The saturation field of the spin-(1, 3/2) Heisenberg bond-alternating chain with three-site exchange

Each cell n ∈ ℤ has spins aₙ and bₙ of lengths 1 and 3/2 (ħ = 1), and

H = H₀ − h Sᶻ_total, with H₀ = Σₙ [aₙ·bₙ + 2 bₙ·aₙ₊₁ − 0.25 ({aₙ·bₙ, bₙ·aₙ₊₁} + {bₙ·aₙ₊₁, aₙ₊₁·bₙ₊₁})],

where braces are an anticommutator. Bracket h_sat, the least h at which the polarized state is a ground state.

Bounds and percentage ranges are rounded outwards (lower ends down, upper ends up). Excesses come from the printed numbers.

The polarized state has ⟨H₀⟩ = 3/2 + 2 × 3/2 − 2 × 0.25 × 9/2 = 2.25 per cell. A magnon (one spin lowered by a step) of momentum k costs an eigenvalue of h + T, where the Hermitian matrix T has

T_aa = −1.125 − 0.75 cos k, T_bb = −0.5 − 0.75 cos k, T_ab = √6 (0.0625 + 0.5625 e^(−ik)).

With u = cos k, det(h + T) = h² − 1.5uh − 1.625h + 0.5625u² + (51/64)u − 87/64. This is h(h − 3.125) at k = 0 and h² − 0.125h − 51/32 at k = π. Over all k, the largest root in h occurs at k = 0. Below it a magnon lowers the energy, so h_sat ≥ h₁ = 3.125, where det(h + T) = 0.5625(u − 1)(u − 71/12).

N magnons that change H₀ by E prove h_sat ≥ −E/N. A site named twice is lowered twice. On Bloch sums of the magnon pairs a₁a₁, a₁b₁, a₁a₂ and b₁a₂ with momentum 0, H₀ changes by [[−4.5, 0.4375√6, −0.75, 0.9375√6], [0.4375√6, −2.375, 0.8125√6, −1.625], [−0.75, 0.8125√6, −3.375, 0.3125√6], [0.9375√6, −1.625, 0.3125√6, −1.375]], with lowest level at most −7.3111, so h_sat ≥ 3.6555, above h₁. Each row below limits the span from the first magnon to the last, in sites ordered a₁, b₁, a₂, …, which cramps the larger N.

N | greatest span | states | momentum | mean span | h_sat ≥ | above h₁?
2 | 48 | 98 | 0 | 1.1 | 4.3111 | yes
3 | 24 | 649 | 0 | 2.2 | 4.7431 | yes
4 | 12 | 884 | 0 | 3.4 | 4.9501 | yes
5 | 8 | 856 | 0 | 4.5 | 5.0908 | yes
6 | 6 | 605 | 0 | 4.8 | 5.0521 | yes

The five magnons favour a₁a₁a₂a₂a₃ (7.5%), a₁a₂a₂a₃a₃ (4.6%) and a₁a₁a₂a₂b₂ (3.5%), with the rest spread over other configurations. A matrix-product state of bond dimension 16 has ⟨H₀⟩ ≤ −8.29031 and ⟨Sᶻ⟩ ≥ 0.65830 per cell, which gives h_sat ≥ (2.25 + 8.29031)/(2.5 − 0.65830) ≥ 5.7231.

From above, H is the sum of the translates of

K = a₂·b₂ + b₁·a₂ + b₂·a₃ − (1/4) ({a₂·b₂, b₂·a₃} + {b₁·a₂, a₂·b₂}) − h[(1/2) (aᶻ₂ + aᶻ₃ + bᶻ₁ + bᶻ₂)],

whose polarized state lies below all its states with 1, 2, 3 and 4 magnons beyond h ≈ 3.222, 5.972, 6.813 and 6.130 respectively (no larger number needs more than the highest of these), so h_sat ≤ 6.813. Longer runs of sites, and added terms that cancel between translates, give these upper bounds:

best cluster tried of each length | equal shares | best terms added | excess over 5.7231 | time
b₁…a₃ | 6.813 | 5.918 | 3.4% | 0.2 s
a₁…a₃ | 6.591 | 5.799 | 1.3% | 0.6 s
b₁…a₄ | 6.384 | 5.773 | 0.87% | 10 s

So 5.7231 ≤ h_sat ≤ 5.773, which exceeds h₁ by 83.1 to 84.8%. The lower bound comes from the matrix-product state, and the upper from the row b₁…a₄, by separate certificates that are not printed.